Raising a lower bound a few operators at a time: 6 electrons in 6 orbitals of the molecule BN=C with its B–N bond stretched to 3.25 Å

The molecule CH₄BN (SMILES BN=C), with its B–N bond stretched from 1.33 to 3.25 Å. Bond lengths in Å: B–H5 1.17. We keep 6 electrons in 6 localized RHF/6-31G orbitals, and freeze the other 16. Filled in the mean field: 1 = σ(B–H5), 2 = sp(N), 3 = π(B–N). Empty: 4 = π*(B–N), 5 = sp(B), 6 = σ*(B–H5).

Let a_p and b_p remove an up and a down electron from orbital p, and E_pq = a_p†a_q + b_p†b_q. Then H = Σ h_pq E_pq + ½ Σ (pq|rs) (E_pq E_rs − δ_qr E_ps) is defined by these rounded integrals, with h_pq = h_qp and (pq|rs) = (qp|rs) = (rs|pq). Any others are set to zero. That can drop small repulsion integrals. With that and the rounding, this H is only a model of the active space. Energies are in millihartree.
h11 = −2032, h22 = −2566, h33 = −2069, h44 = −1631, h55 = −1663, h66 = −1212, h12 = −6, h15 = −37, h16 = −30, h25 = 134, h26 = 4, h34 = 223, h56 = −122
(11|11) = 636, (11|22) = 166, (11|33) = 176, (11|44) = 377, (11|55) = 404, (11|66) = 599, (22|22) = 714, (22|33) = 522, (22|44) = 247, (22|55) = 239, (22|66) = 167, (33|33) = 498, (33|44) = 252, (33|55) = 223, (33|66) = 174, (44|44) = 398, (44|55) = 393, (44|66) = 366, (55|55) = 499, (55|66) = 397, (66|66) = 612
(13|13) = 5, (14|14) = 36, (15|15) = 37, (16|16) = 146, (23|23) = 72, (24|24) = 13, (25|25) = 23, (34|34) = 93, (35|35) = 6, (45|45) = 25, (46|46) = 25, (56|56) = 28
(11|12) = −6, (11|15) = −18, (11|16) = −40, (11|25) = 30, (11|26) = 10, (11|34) = 89, (11|56) = 11, (22|15) = 17, (22|16) = 17, (22|25) = −87, (22|26) = −9, (22|34) = −144, (22|56) = 8, (33|15) = 11, (33|16) = 19, (33|25) = −56, (33|26) = −5, (33|34) = −129, (33|56) = 5, (44|15) = 4, (44|16) = 65, (44|25) = 16, (44|34) = 60, (55|15) = 21, (55|16) = 77, (55|25) = 35, (55|34) = 73, (55|56) = 6, (66|12) = −6, (66|15) = −13, (66|16) = −72, (66|25) = 30, (66|26) = 10, (66|34) = 84, (66|56) = 10
(12|15) = 5, (12|16) = 5, (13|14) = 13, (13|36) = 4, (13|46) = 10, (14|36) = 10, (14|45) = 9, (14|46) = 27, (15|16) = 16, (15|56) = 26, (16|25) = 7, (16|34) = 18, (23|24) = −30, (23|35) = −9, (23|45) = 8, (24|35) = 6, (25|34) = 36, (35|45) = 9, (36|46) = 9, (45|46) = 7

E₀ is the lowest energy of this finite-basis H for 6 electrons with total spin 0. ⟨H⟩ is linear in the moments γ_pq = ⟨E_pq⟩ and Γ(pq|rs) = ⟨E_pq E_rs⟩ − δ_qr γ_ps, the spin-free one- and two-electron reduced density matrices (RDMs). As H is real, we can take the state to be real, with γ_pq = γ_qp and Γ(pq|rs) = Γ(rs|pq) = Γ(qp|sr). Minimizing ⟨H⟩ over all values of the moments that meet a chosen set of necessary conditions is a semidefinite program, and gives a lower bound (the variational 2-RDM method, or bootstrap).

Our operators are the excitations E_pq, the triplet excitations M_pq = √6 b_p†a_q, the singlet pairs S_pq = b_q a_p + b_p a_q, the triplet pairs T_pq = √6 a_q a_p, the hole pairs S† and T†, and c_p = √2 a_p and c†. The square roots only clear fractions. Averaging a state over all directions of its spin leaves γ and Γ unchanged, so we always do so, for trial states too. Then γ and Γ determine the averages of our operators' products. Normal ordering gives
⟨E_pq†E_rs⟩ = δ_pr γ_qs + Γ(qp|rs)
⟨M_pq†M_rs⟩ = 3δ_pr γ_qs − Γ(qp|rs) − 2Γ(qs|rp)
⟨S_pq†S_rs⟩ = Γ(pr|qs) + Γ(ps|qr)
⟨T_pq†T_rs⟩ = Γ(pr|qs) − Γ(ps|qr)
For holes, add 2δ_pq w_rs + 2δ_rs w_pq − δ_ps w_rq − δ_rq w_ps to each Γ(pq|rs), where w = δ − γ.

The N-representability conditions that we impose are:
- Sum rules, two for the number of electrons and one for the total spin: Σ γ_pp = 6, Σ_r Γ(pq|rr) = 5γ_pq and Σ_r Γ(pr|rq) = −γ_pq.
- Box bounds: 0 ≤ γ_pp ≤ 2, 0 ≤ Γ(pp|qq) ≤ 4, and any other γ is within ±1 and Γ within ±2.
- ⟨A†A⟩ ≥ 0 for each single operator A above.
- The square O†O has ⟨O†O⟩ ≥ 0 for every real combination O of the operators in a chosen basis, so that their moment matrix ⟨A†B⟩ is positive semidefinite. It has a block for each type of operator, and the constant 1 counts as type E. Complete blocks give the P (S, T), Q (S†, T†) and G (E, M) conditions.

This H is small enough to diagonalize, so we do that first. To make a trial state, we take the main kets of the exact lowest state, and optimize and round their amplitudes. This trial state, which we don't normalize, gives an upper bound. In its kets, pq creates the singlet pair a_p†b_q† + a_q†b_p†, and pp creates a_p†b_p†.
ψ = 100|11 22 35⟩ − 36|11 22 45⟩ + 16|11 22 36⟩ + 10|11 23 55⟩ − 9|22 35 66⟩ − 6|11 22 46⟩ − 4|11 24 55⟩ + 4|13 22 55⟩ + 4|13 22 56⟩ − 4|22 35 44⟩ + 3|13 22 44⟩ + 3|22 45 66⟩ − 2|16 22 35⟩ + |11 23 56⟩ − |14 22 56⟩ + |16 22 45⟩ + |22 33 45⟩ − |22 36 44⟩ − |23 55 66⟩
Its energy is U ≈ −8260.744. The orbitals hold 1.97, 1.99, 0.89, 0.12, 0.99 and 0.05 electrons, each rounded separately. By the gap we mean U minus the lower bound, and by a gain or loss a rise or fall of the lower bound. We also solve with complete blocks beforehand, and use that bound and E₀ to judge our progress and decide when to stop.

We start from 36 operators, and add 15 by a quick search that, after each solve, takes the candidate with the highest estimated gain per operator. That gives this basis:
Complete blocks: S†, T
Block E: 1, E16, E25, E33, E34, E43, E66
Block S: S16, S44, S56, S66
Block T†: T14†, T23†, T24†, T35†
The bound is then −8386.0.

At each step we look for single operators or small groups that would rule out the current minimizer, and shortlist them, mainly by cheap estimates that use ψ. We try each candidate by solving again, and keep the one that raises the bound most per operator. Those that we show or work through are picked afterwards: the winner, and a sample that favours large gains and violations. Choices are made before rounding, and ties or very near ties are broken arbitrarily. Gains, losses and computed bounds follow from the rounded gaps, so a very small gain or loss shows as zero. Moments, matrix entries, weights and other diagnostics are each rounded from unrounded values, so they can disagree in the last digits, or show as zero when small. Numbers are computed in floating point unless they are called proved. Proved bounds are rounded outwards, and the windows between them come from the printed numbers. By the minimizer we mean the optimal moments, taken near their analytic centre if they aren't unique.

In tables, O combines the new operators, and perhaps some already in the basis, so that its square has a negative average at the minimizer.

Steps 1 to 8, showing only what we keep:
step | gap | add | O | ⟨O†O⟩ | in ψ | gain
1 | 125.3 | S55 | S55 + S66 | −3.0 | 0.08 | 22.9
2 | 102.4 | T45† | T23† − 0.7 T24† − 0.4 T45† | −0.62 | 0.37 | 14.9
3 | 87.5 | S34 | S34 + S66 | −2.3 | 0.04 | 12.7
4 | 74.8 | E22 | E16 − 0.6 E22 + 1 | −0.27 | 0.091 | 8.9
5 | 65.9 | E44 | E33 − E34 + 0.8 E44 − 0.4 E43 − 1.3 | −0.30 | 0.051 | 11.0
6 | 54.9 | E15 | E15 − 0.7 E33 + 0.5 E22 | −0.89 | 0.18 | 7.9
7 | 47.0 | E61 | E16 + 0.2 E61 | −0.050 | 0.031 | 11.5
8 | 35.5 | E56 | E56 + 0.6 E44 − 0.4 E33 | −0.65 | 0.14 | 3.8

The dual solution is a certificate: it writes ⟨H⟩ as the bound plus nonnegative terms, such as weighted squares. A term's slack is its value in ψ, so the slacks add up to the gap and show where the bound, or ψ, falls short. In a tight certificate, an operator's square can therefore have a large weight only if the operator nearly annihilates ψ. A certificate's split into squares isn't unique, so squares that we quote in different places can come from different splits.

Step 9. The gap is 31.7. We try 25 candidates.
Slack in each block or other part of the certificate, leaving out any that rounds to zero: single operators 1.6, E 4.2, S 4.4, S† 16.4, T 4.6, T† 0.5.
As a check, we then solve for each operator not yet in block E, with these gains: E11 → 5.1; E12 → 1.4; E13 → 0.0; E14 → 0.0; E21 → 3.6; E23 → 0.0; E24 → 0.0; E26 → 2.8; E31 → 0.0; E32 → 0.0; E35 → 0.0; E36 → 0.0; E41 → 0.0; E42 → 0.0; E45 → 0.0; E46 → 0.0; E51 → 0.2; E52 → 2.3; E53 → 0.0; E54 → 0.0; E55 → 5.1; E62 → 1.2; E63 → 0.0; E64 → 0.0; E65 → 1.5.
And for each not yet in block S: S11 → 3.4; S12 → 0.1; S13 → 0.0; S14 → 0.0; S15 → 3.5; S22 → 0.0; S23 → 0.0; S24 → 0.0; S25 → 0.6; S26 → 2.2; S33 → 0.3; S35 → 0.0; S36 → 0.0; S45 → 0.0; S46 → 0.0.
The best of these is also the best of our candidates. We keep E11, which counts the electrons in σ(B–H5).

Step 10. The gap is 26.63. We try 22 candidates, and show 8.
(a) The minimizer has Γ(12|61) = 0.079 (0.01 in ψ; coefficient 10 in ⟨H⟩, counting every term with this moment), γ26 = 0.040 (−0.01 in ψ; coefficient 8 in ⟨H⟩), γ22 = 1.97, γ66 = 0.07, Γ(12|21) = −1.94 and Γ(16|61) = −0.02. For O = E12 − 0.9 E16,
⟨O†O⟩ = [γ22 + Γ(12|21)] + 0.81[γ66 + Γ(16|61)] − 1.8[γ26 + Γ(12|61)] = 0.030 + 0.041 − 0.214 = −0.143, against 0.043 in ψ.
Adding E12 gains 1.07.
(b) The minimizer has Γ(46|46) = −0.074 (0.01 in ψ; coefficient 25 in ⟨H⟩), Γ(16|16) = −0.25 (−0.17 in ψ; coefficient 146 in ⟨H⟩), Γ(11|11) = 1.93, Γ(14|14) = −0.15, Γ(44|44) = 0.16 and Γ(66|66) = 0.039. For O = S66 + 0.5 S44 + 0.2 S11,
⟨O†O⟩ = 2Γ(66|66) + 0.5Γ(44|44) + 0.08Γ(11|11) + 2Γ(46|46) + 0.8Γ(16|16) + 0.4Γ(14|14) = 0.078 + 0.080 + 0.154 − 0.148 − 0.200 − 0.060 = −0.096, against 0.037 in ψ.
Adding S11 gains 3.02.
(c) The minimizer has γ33 = 1.03 (0.89 in ψ). For A = T23†, B = T35† and C = T36†,
⟨A†A⟩ = 6 − 3γ22 − 3γ33 + Γ(22|33) − Γ(23|32) = 0.022
⟨A†B⟩ = 3γ25 + Γ(23|35) − Γ(25|33) = −0.10, ⟨B†B⟩ = 6 − 3γ33 − 3γ55 + Γ(33|55) − Γ(35|53) = 0.60
⟨A†C⟩ = 3γ26 + Γ(23|36) − Γ(26|33) = −0.31, ⟨B†C⟩ = −3γ56 + Γ(33|56) − Γ(35|63) = −0.51, ⟨C†C⟩ = 6 − 3γ33 − 3γ66 + Γ(33|66) − Γ(36|63) = 2.79
So O = A + 0.3B + 0.2C has ⟨O†O⟩ = −0.058, against 0.094 in ψ.
Adding T36† gains 1.14.
Gains from other candidates: E21 → 2.31; M26 and M66 → 1.15; S25 → 0.56; S35 and S36 → 1.02; T13† → 0.16.
We keep S11, which takes a singlet pair from σ(B–H5). To see why S66 and S11 go together, note that S66|22 35 66⟩ = S11|11 22 35⟩. These kets have amplitudes −9 and 100 in ψ, so they cancel in S66 + 0.09 S11. Its square averages to 0.00087 in ψ, against 0.031 for S66 alone. The new certificate has S11 in the square of S66 + 0.41 S55 + 0.4 S16 + 0.38 S44 + 0.17 S11 + …, with weight 26, and its cross terms with S11 supply 6.6 of the coefficient 36 of Γ(14|14) in ⟨H⟩.

Step 11. The gap is 23.61. We try 22 candidates, and show 6.
Slack by part: single operators 1.1, E 4.1, S 1.6, S† 12.7, T 3.8, T† 0.3.
Terms with most slack, taking at most one from each block: the square of S14† + 0.57 S13† + 0.13 S23† − 0.11 S24† + … with weight 67 has 4.3; the square of E16 − 0.44 E66 − 0.39 E33 + 1.77 + … with weight 160 has 2.1.
The minimizer has Γ(26|66) = −0.14 (0.00 in ψ; coefficient 20 in ⟨H⟩), Γ(22|66) = 0.12, Γ(26|62) = −0.04 and Γ(66|66) = 0.06. For O = S26 + 0.9 S66,
⟨O†O⟩ = [Γ(22|66) + Γ(26|62)] + 1.62Γ(66|66) + 3.6Γ(26|66) = 0.08 + 0.10 − 0.50 = −0.32, against 0.070 in ψ.
Adding S26 gains 1.44.
Other candidates:
add | O | ⟨O†O⟩ | in ψ | gain
E12 | E12 − 0.9 E16 | −0.15 | 0.043 | 1.08
E21 | E21 + 0.4 E34 | −0.065 | 0.029 | 2.42
E26 | E26 − 0.6 E33 + 0.3 E11 | −0.21 | 0.045 | 2.80
S15 | S66 + 0.6 S44 + 0.4 S15 + 0.2 S11 | −0.14 | 0.16 | 2.29
T13† | T13† + T24† | −0.44 | 0.059 | 0.16
We keep E26, which moves an electron from σ*(B–H5) to sp(N). Since E26 puts an electron into the nearly full sp(N), it nearly annihilates ψ, and its square averages to only 0.0002 there. The new certificate has E26 in the square of E26 − 0.66 E16 − 0.11 E33 − 0.67 + …, with weight 25, and its cross terms with E26 supply −5.5 of the coefficient −10 of Γ(26|33) in ⟨H⟩.

Step 12. The gap is 20.81. We try 22 candidates, and show 11.
(a) The minimizer has Γ(16|25) = −0.18 (0.00 in ψ; coefficient 14 in ⟨H⟩). For A = E16, B = E52 and C = E61,
⟨A†A⟩ = γ66 + Γ(16|61) = 0.0478
⟨A†B⟩ = Γ(16|25) = −0.178, ⟨B†B⟩ = γ22 + Γ(25|52) = 1.23
⟨A†C⟩ = Γ(16|16) = −0.225, ⟨B†C⟩ = Γ(16|52) = 0.04, ⟨C†C⟩ = γ11 + Γ(16|61) = 1.93
So O = A + 0.14B + 0.1C has ⟨O†O⟩ = −0.0025, against 0.027 in ψ.
Adding E52 gains 1.98.
(b) The minimizer has Γ(16|56) = −0.10 (0.00 in ψ; coefficient 0 in ⟨H⟩) and Γ(46|46) = −0.04 (0.01 in ψ; coefficient 25 in ⟨H⟩). For A = S66, B = S44, C = S15 and D = S11,
⟨A†A⟩ = 2Γ(66|66) = 0.11
⟨A†B⟩ = 2Γ(46|46) = −0.086, ⟨B†B⟩ = 2Γ(44|44) = 0.28
⟨A†C⟩ = 2Γ(16|56) = −0.20, ⟨B†C⟩ = 2Γ(14|54) = −0.24, ⟨C†C⟩ = Γ(11|55) + Γ(15|51) = 0.77
⟨A†D⟩ = 2Γ(16|16) = −0.45, ⟨B†D⟩ = 2Γ(14|14) = −0.27, ⟨C†D⟩ = 2Γ(11|15) = −0.04, ⟨D†D⟩ = 2Γ(11|11) = 3.87
So O = A + 0.6B + 0.4C + 0.2D has ⟨O†O⟩ = −0.14, against 0.16 in ψ.
Adding S15 gains 2.28.
Gains from other candidates: E51 → 1.07; E65 → 2.14; M24 and M35 → 0.54; M33, M34 and M56 → 0.57; S25 → 0.81; S33 → 0.19; S35, S36 and S45 → 1.42; T13† → 0.10; T36† → 0.42.
We keep S15, which takes a singlet pair from σ(B–H5) and sp(B). Note that S16|11 22 36⟩ = S15|11 22 35⟩. These kets have amplitudes 16 and 100 in ψ, so they cancel in S16 − 0.16 S15. Its square averages to 0.0055 in ψ, against 0.031 for S16 alone. The new certificate has S15 in the square of S16 − 0.54 S66 − 0.16 S15 − 0.11 S56 + …, with weight 72.

Step 13. The gap is 18.53. We try 19 candidates, and show 10.
The minimizer has Γ(23|54) = −0.17 (0.00 in ψ; coefficient 16 in ⟨H⟩), Γ(22|44) = 0.39 (0.24 in ψ), γ55 = 0.78 (0.99 in ψ), γ44 = 0.203, Γ(24|42) = −0.19, Γ(24|53) = −0.03, Γ(33|55) = 0.68 and Γ(35|53) = 0.62. For O = M24 − 0.6 M35,
⟨O†O⟩ = [3γ44 − 2Γ(22|44) − Γ(24|42)] + 0.36[3γ55 − 2Γ(33|55) − Γ(35|53)] + 1.2[2Γ(23|54) + Γ(24|53)] = 0.02 + 0.13 − 0.44 = −0.29, against 0.13 in ψ.
Adding M24 and M35 gains 0.66.
Other candidates:
add | O | ⟨O†O⟩ | in ψ | gain
E21 | E21 + 0.6 E34 | −0.20 | 0.052 | 1.15
E52 | E16 + 0.1 E52 + 0.1 E61 + 0.08 | −0.013 | 0.010 | 2.03
E62 | E15 + 0.34 E22 − 0.3 E11 + 0.2 E34 − 0.2 E44 − 0.1 E62 | −0.014 | 0.036 | 0.43
E65 | E26 − 0.8 E56 + 0.6 E66 − 0.2 E65 + 0.1 E33 | −0.022 | 0.035 | 0.23
S26 | S66 + 0.7 S26 − 0.5 S56 + 0.1 S11 | −0.037 | 0.027 | 0.26
S35, S36 | S36 − 0.3 S35 | −0.16 | 0.042 | 1.14
S35, S36, S45 | S45 − 0.9 S36 + 0.6 S35 | −0.66 | 0.024 | 1.55
T13† | T13† + T24† | −0.86 | 0.059 | 0.14
T36† | T24† + 0.9 T23† + 0.5 T35† + 0.1 T36† | −0.042 | 0.011 | 0.39
We keep E52, which moves an electron from sp(N) to sp(B).

Step 14. The gap is 16.50. We try 18 candidates, and show 6.
Terms with most slack: the square of S14† + 0.54 S13† + 0.09 S46† + 0.07 S23† + … with weight 72 has 4.2; the square of T16 − 0.22 T56 − 0.18 T15 − 0.04 T26 + … with weight 136 has 0.8.
Gains from some candidates: E14 and E23 → 0.11; E21 → 0.55; S35 and S36 → 1.21; S35, S45 and S46 → 1.07; T13† → 0.17; T36† → 0.48.
A larger group can help where its members can't. So when progress is slow, we may also add many of a block's operators at once, and repeatedly drop those that the certificate needs least. Of the groups along the way that are small enough for one step (never over 14) and keep over 15% of the gain that the pruning starts with, we take the one that gains most per operator. Blocks that are hardly violated or lack fewer than four operators are left out. A dash means that the operators added gain too little to be worth pruning, or that pruning left no such group.
block | lowest eigenvalue if complete | missing operators | gain from all | group left by pruning | its gain | per operator
E | −0.29 | 22 | 8.85 | E13, E14, E21, E23, E35, E36, E41, E45, E51, E54, E55, E63, E64, E65 | 7.74 | 0.55
M | −0.49 | 36 | 9.97 | M16, M43, M44, M61 | 2.70 | 0.68
S | −0.30 | 13 | 7.19 | S13, S14, S35, S36, S46 | 4.27 | 0.85
T† | −0.48 | 10 | 1.10 | – | – | –
We keep S13, S14, S35, S36 and S46.

Step 15. The gap is 12.23. We try 21 candidates, and show 9.
Slack by part: single operators 0.9, E 1.3, S 1.5, S† 6.9, T 1.5, T† 0.1.
Terms with most slack: the square of S15† + 0.87 S11† + 0.37 S16† + 0.31 S25† + … with weight 34 has 2.2; the square of S16 + 0.62 S56 + 0.55 S44 + 0.45 S34 + … with weight 17 has 0.8.
(a) The minimizer has Γ(12|34) = −0.34 (0.00 in ψ; coefficient 0 in ⟨H⟩) and Γ(14|32) = 0.33 (0.00 in ψ; coefficient 0 in ⟨H⟩). For A = T13† and B = T24†,
⟨A†A⟩ = 6 − 3γ11 − 3γ33 + Γ(11|33) − Γ(13|31) = 0.04
⟨A†B⟩ = Γ(12|34) − Γ(14|32) = −0.67, ⟨B†B⟩ = 6 − 3γ22 − 3γ44 + Γ(22|44) − Γ(24|42) = 0.03
So O = A + B has ⟨O†O⟩ = −1.3, against 0.06 in ψ.
Adding T13† gains 0.14.
(b) The minimizer has Γ(45|54) = −0.02 (0.11 in ψ; coefficient 25 in ⟨H⟩), Γ(44|55) = 0.02 (0.12 in ψ), Γ(34|55) = −0.38 (−0.31 in ψ; coefficient 146 in ⟨H⟩), Γ(33|55) = 0.63, Γ(35|53) = 0.60 and Γ(35|54) = −0.37. For O = S45 + 0.5 S35,
⟨O†O⟩ = [Γ(44|55) + Γ(45|54)] + 0.25[Γ(33|55) + Γ(35|53)] + [Γ(34|55) + Γ(35|54)] = 0.00 + 0.31 − 0.75 = −0.44, against 0.036 in ψ.
Adding S45 gains 0.79.
(c) The minimizer has Γ(12|34) = −0.34 (0.00 in ψ; coefficient 0 in ⟨H⟩), γ22 = 1.98, γ33 = 0.99, Γ(12|21) = −1.96 and Γ(34|43) = 0.11. For O = E12 + 0.3 E43,
⟨O†O⟩ = [γ22 + Γ(12|21)] + 0.09[γ33 + Γ(34|43)] + 0.6Γ(12|34) = 0.020 + 0.099 − 0.204 = −0.085, against 0.11 in ψ.
Adding E12 gains 0.19.
Gains from other candidates: E14 and E23 → 0.11; E21 → 0.26; M24 and M35 → 0.46; M34 and M55 → 0.11; S25 → 0.50; S33 → 0.10.
We keep S45, which takes a singlet pair from π*(B–N) and sp(B). The operator S45 + 0.4 S35 takes an electron from the combination of orbitals φ4 + 0.4φ3 (where φ_p is orbital p), which holds only 0.006 electrons. So its square averages to only 0.0047 in ψ, against 0.22 for S45 alone. The new certificate has S45 in the square of S45 + 0.32 S35 + 0.27 S14 + 0.22 S46 + …, with weight 10, and its cross terms with S45 supply 6.4 of the coefficient 18 of Γ(35|54) in ⟨H⟩.

Step 16. The gap is 11.44. We try 21 candidates.
As a check, we then solve for each operator not yet in block E, with these gains: E12 → 0.21; E13 → 0.00; E14 → 0.00; E21 → 0.32; E23 → 0.00; E24 → 0.00; E31 → 0.00; E32 → 0.00; E35 → 0.00; E36 → 0.00; E41 → 0.00; E42 → 0.00; E45 → 0.00; E46 → 0.00; E51 → 0.21; E53 → 0.00; E54 → 0.00; E55 → 0.00; E62 → 0.08; E63 → 0.00; E64 → 0.00; E65 → 0.55.
And for each not yet in block S: S12 → 0.03; S22 → 0.01; S23 → 0.03; S24 → 0.04; S25 → 0.87; S26 → 0.32; S33 → 0.26.
And for each not yet in block T†: T12† → 0.00; T13† → 0.17; T15† → 0.00; T16† → 0.00; T25† → 0.00; T26† → 0.00; T34† → 0.00; T36† → 0.30; T46† → 0.01; T56† → 0.00.
The best of these is also the best of our candidates. We keep S25, which takes a singlet pair from sp(N) and sp(B). Note that S55|11 23 55⟩ = −2 S25|11 22 35⟩. These kets have amplitudes 10 and 100 in ψ, so they cancel in S55 + 0.2 S25. Its square averages to 0.0062 in ψ, against 0.045 for S55 alone. The new certificate has S25 in the square of S55 + 0.71 S16 + 0.29 S34 + 0.2 S25 + …, with weight 20, and its cross terms with S25 supply 16 of the coefficient 70 of Γ(25|55) in ⟨H⟩.

Step 17. The gap is 10.57. We try 20 candidates, and show 10.
add | O | ⟨O†O⟩ | in ψ | gain
E14, E23 | E14 − E23 | −0.66 | 0.024 | 0.11
E21 | E21 + 0.7 E34 | −0.37 | 0.067 | 0.35
E65 | E15 + 0.47 E22 − 0.44 E11 − 0.3 E44 − 0.3 E66 + 0.1 E65 | −0.0041 | 0.020 | 0.61
M14, M23 | M23 − 0.9 M14 | −0.58 | 0.011 | 0.11
M24, M35 | M24 − 0.5 M35 | −0.12 | 0.093 | 0.31
S24 | S45 − 0.4 S46 + 0.34 S35 + 0.2 S24 | −0.0061 | 0.0072 | 0.08
S26 | S66 + 0.7 S26 + 0.1 S11 − 0.1 S25 | −0.025 | 0.011 | 0.23
S33 | S44 + 0.5 S33 + 0.2 S15 | −0.086 | 0.029 | 0.49
T13† | T13† + T24† | −1.3 | 0.06 | 0.16
T46† | T23† + 0.3 T24† + 0.19 T35† + 0.1 T14† + 0.01 T46† | −0.00084 | 0.0038 | 0.01
We keep E65, which moves an electron from sp(B) to σ*(B–H5). The new certificate has E65 in the square of E66 + 0.94 E11 − 0.81 E15 − 0.2 E65 − 1.85 + …, with weight 42, and its cross terms with E65 supply 14 of the coefficient 52 of Γ(15|56) in ⟨H⟩.

With 21 operators added, the bound is −8270.70 and the gap is 9.96. We stop here to keep the program small.

Gains from completing one block: E → 3.30; M → 4.73; S → 1.12; T† → 0.67.
Completing every block, which gives all of P, Q and G, would leave a gap of 3.80. Adding the T1 and T2 conditions as well, ⟨O†O + OO†⟩ ≥ 0 for every cubic O, would leave 0.741.

To see which of the first 16 choices still matter, we take each out of the final basis in turn:
operators | gain when added | loss if removed now
S55 | 22.9 | 28.2
T45† | 14.9 | 0.73
S34 | 12.7 | 20.3
E22 | 8.9 | 15.04
E44 | 11.0 | 2.90
E15 | 7.9 | 4.41
E61 | 11.5 | 4.23
E56 | 3.8 | 0.50
E11 | 5.1 | 1.39
S11 | 3.02 | 3.65
E26 | 2.80 | 2.56
S15 | 2.28 | 0.89
E52 | 2.03 | 2.46
S13, S14, S35, S36, S46 | 4.27 | 5.80
S45 | 0.79 | 1.26
S25 | 0.87 | 0.93

A cheaper search takes the candidate with the highest score per operator at each step, without trying the others. Let −v be the lowest eigenvalue that the candidate's block would have at the minimizer, and s the average in ψ of that eigenvector's square. To offset the factors √6, we divide the violations in blocks M, T and T† by 3 before comparing them. From the same start, each score picks up to 13 operators, and stops sooner if it finds no candidate that fits. These are its picks, and the gap after each:
By the violation v: S55 → 102.4; S34 → 89.6; S26 → 85.3; E21 → 83.5; S25 → 81.2; E11 → 69.1; E56 → 67.4; E55 → 52.0; E26 → 46.5; S11 → 38.6; S15 → 31.1; E52 → 28.08; E61 → 24.13.
By the relative violation v/(v + s): S34 → 121.8; S33 → 117.1; S55 → 85.9; T13† → 81.4; S26 → 77.1; E11 → 68.9; E26 → 68.0; E21 → 58.8; E44 → 56.7; E56 → 54.8; E55 → 42.4; E15 → 40.1; S11 → 31.7.
By their product v²/(v + s): S55 → 102.4; S34 → 89.6; S26 → 85.3; E21 → 83.5; E26 → 77.8; S33 → 71.7; E11 → 58.8; S45 and S46 → 56.9; E55 → 47.8; S36 → 47.1; S35 → 45.7; S25 → 44.4.
The search above left 16.50 after 13 operators.

The sum-of-squares certificate for the conditions that we chose, rounded to rational numbers and verified in exact arithmetic, proves E₀ ≥ −8270.71. These are some of its main squares:
weight | operator | slack
255 | E16 − 0.27 E66 − 0.18 E33 + 0.98 + … | 0.5
133 | T16 − 0.17 T15 − 0.16 T56 − 0.03 T26 + … | 0.5
115 | S11† − 0.31 S16† + 0.13 S66† + 0.07 S56† + … | 0.8
104 | E22 + 0.69 E33 − 0.54 E34 − 2.7 + … | 0.2
86 | S33† − 0.7 S34† + 0.16 S44† + 0.03 S16† + … | 0.5
27 | S45 + 0.35 S35 + 0.13 S14 + … | 0.1
Since E16 puts an electron into the nearly full σ(B–H5), it nearly annihilates ψ, and its square averages to only 0.022 there.

With the trial state, we have proved −8270.71 ≤ E₀ ≤ −8260.74, a window of 9.97. Our earlier diagonalization gave E₀ ≈ −8261.43, so the lower bound is off by 9.28 and the upper by 0.69.